A donor in a parabolic dot and a magnetic field

The confinement has ω_x = 0.25, ω_y = 0.25 and ω_z = 0.25, and B = 3 lies along z. In effective atomic units and without spin, H = ½(p + A)² + 0.03125x² + 0.03125y² + 0.03125z² − 1/r, with A = (−1.5y, 1.5x, 0). Enclose E, the lowest level with L_z = m = −1 and odd parity under z → −z, in the 3D continuum.

Bounds, including intermediate ones, are rounded outwards (lower ones down, upper ones up), and each ε up to which W ≥ 0 is proved is rounded down. Gaps and percentages come from the printed numbers.

In this sector H = H₀ − 1/r with H₀ = ½p² + (37/32)ρ² + 0.03125z² − 1.5, where ρ² = x² + y². Its transverse frequency is 1.5207. Its spectrum in the sector starts at E₀ = 2·1.5207 + 1.5·0.25 − 1.5 ≈ 1.916.

Dropping the harmonic terms leaves the Coulomb level n = 3, so E ≥ −1/18 − 1.5. By the diamagnetic inequality in the half-space z > 0, 0.13(p + A)² − 1/r ≥ −0.125/0.26. The rest of H is at least 1.4738, so E ≥ 0.9930. The tangent (37/32)ρ² ≥ 1.5187 − 0.49875/ρ² turns |m| = 1 into 0.05 and n into 2.05, so dropping the well in z, E ≥ −0.1003. Giving 0.085p² to the attraction puts its level n = 3 at −(1/18)/0.17. Then H₀ − 0.085p² starts at 3.4164·√0.83 − 1.5 ≥ 1.6124. Together, E ≥ 1.2856. From above, the trial function r² e^(−λr) with nℓ = 3d has ⟨H⟩ = 0.5λ² − (1/3)λ − 1.5 + 9.4375/λ², and λ = 2.2 gives E ≤ 2.1366.

To prove E ≥ ε, show that H − ε has no negative eigenvalue. For a share t of the kinetic energy, write H − ε = [t(p² + λ²)/2 − 1/r] + W. The bracket is diagonal in the Sturmians, which are Coulomb functions with the common exponent λ and ⟨1/r⟩ = 1. Its entries are tλn − 1, with n = radial nodes + ℓ + 1, so only the first few are negative. If W ≥ 0, then W ≥ WP(PWP)⁻¹PW for any projector P (Aronszajn), and with P on a few Sturmians that leaves a finite matrix. For one function φ, with w = ⟨s, Wφ⟩ on each Sturmian s, the determinant changes sign, so that one negative eigenvalue is lifted, if ⟨φ, Wφ⟩ + Σw²/(tλn − 1) < 0. Sturmians left out of a table have w = 0.

Take t = 0.115, λ = 2.5 and ε = 1.354. Then H₀ − 0.0575p² starts at 3.4164·√0.885 − 1.5 ≥ 1.7139. That is at least ε + tλ²/2 = 1.713375, so W ≥ 0. For the single Sturmian φ with nℓ = 3d,
  Wφ = [6.6375/r − 5.979 + (37/32)ρ² + 0.03125z²]φ.
The table has each operator's element between s and φ at λ = 1. By scaling, w is their sum with the weights −5.979/2.5 = −2.3916, 1.15625/2.5³ = 0.074 and 0.03125/2.5³ = 0.002, plus 6.6375 for s = φ.
s (nℓ) | overlap | ρ² | z² | w | tλn − 1 | w²/(tλn − 1)
3d | 3 | 24 | 18 | 1.275 | −0.1375 | −11.82
4d | −√6/2 | −12√6 | −9√6 | 0.7099 | 0.15 | 3.360
5d | 0 | 24√21/7 | 18√21/7 | 1.186 | 0.4375 | 3.215
5g | 0 | −30√14/7 | 30√14/7 | −1.155 | 0.4375 | 3.049
6d | 0 | −6√14/7 | −9√14/14 | −0.2421 | 0.725 | 0.08084
6g | 0 | 6√35/7 | −6√35/7 | 0.3651 | 0.725 | 0.1839
The last column and ⟨φ, Wφ⟩ = 1.275 add up to −0.66 < 0. That lifts the bracket's only negative entry, so E ≥ 1.354.

Now P takes all Sturmians with n ≤ N. The upper bound is Rayleigh–Ritz's in the same shells, with its own λ, and both are checked in interval arithmetic.
N | functions | λ | t | lower | upper | gap/binding | seconds, given λ
3 | 1 | 2.4 | 0.12 | 1.359 | 2.14 | 1.6 | 0.02
4 | 2 | 3 | 0.089 | 1.360 | 1.96 | 1.2 | 0.03
5 | 4 | 2.6 | 0.1 | 1.399 | 1.63 | 0.48 | 0.02
7 | 9 | 3 | 0.0795 | 1.419 | 1.491 | 0.15 | 0.03
9 | 16 | 3 | 0.078 | 1.4292 | 1.451 | 0.045 | 0.03
12 | 30 | 3 | 0.0775 | 1.43242 | 1.4375 | 0.011 | 0.04
16 | 56 | 4 | 0.04968 | 1.432918 | 1.43324 | 6.7e-4 | 0.09
22 | 110 | 4 | 0.04968 | 1.4329878 | 1.4329922 | 9.1e-6 | 0.1
30 | 210 | 6 | 0.02451 | 1.43298895 | 1.43298930 | 7.2e-7 | 0.5
With E₀ ≈ 1.916381265, the binding energy obeys 0.48339196 ≤ E₀ − E ≤ 0.48339232, and relative gaps use its lower end. The earlier lower bounds fall short of the best upper one by 618% (free atom), 91% (diamagnetic inequality), 317% (tangent), 30% (shared kinetic energy) and 16% (one-function projection).

Keeping only the lowest angular momenta, at N = 16 and the same λ, with t searched afresh:
max ℓ | its weight in ψ at N = 30 (uncertified) | lower | upper
2 | 0.6781 | 1.356 | 1.90
4 | 0.2419 | 1.411 | 1.58
6 | 0.0622 | 1.4269 | 1.478
8 | 0.0141 | 1.4313 | 1.447
10 | 0.0030 | 1.43254 | 1.4369

At N = 16 and λ = 4, a small t leaves more Sturmians with tλn < 1, and a large t makes W ≥ 0 fail sooner:
t | 1/(tλ) | W ≥ 0 is proved up to ε = | lower
0.005 | 50.0 | 1.8678 | none found
0.01 | 25.0 | 1.8192 | none found
0.03 | 8.33 | 1.6247 | 1.4261
0.04968 | 5.03 | 1.43299 | 1.432918
0.099 | 2.53 | 0.9508 | 0.950

The best Ritz function's moments (uncertified), with the first trial's in brackets, are ⟨1/r⟩ ≈ 0.525 (0.733), ⟨ρ²⟩ ≈ 1.28 (1.65) and ⟨z²⟩ ≈ 3.94 (1.24).

Other levels, bounded the same way:
sector | level | lower | upper | level − E ≥ | ≤
m = 0, even in z | 1 | 0.36615 | 0.36618 | −1.06684 | −1.06680
m = 0, odd in z | 1 | 1.33365 | 1.33366 | −0.09934 | −0.09932
m = −1, even in z | 1 | 0.86334 | 0.86335 | −0.56965 | −0.56963

Varying a factor on the confining frequencies:
factor | E₀ | binding at least | at most
0.3 | 1.616 | 0.36014 | 0.36016
0.7 | 1.783 | 0.43958 | 0.43963
1 | 1.916 | 0.48339 | 0.48340
1.4 | 2.106 | 0.53026 | 0.53027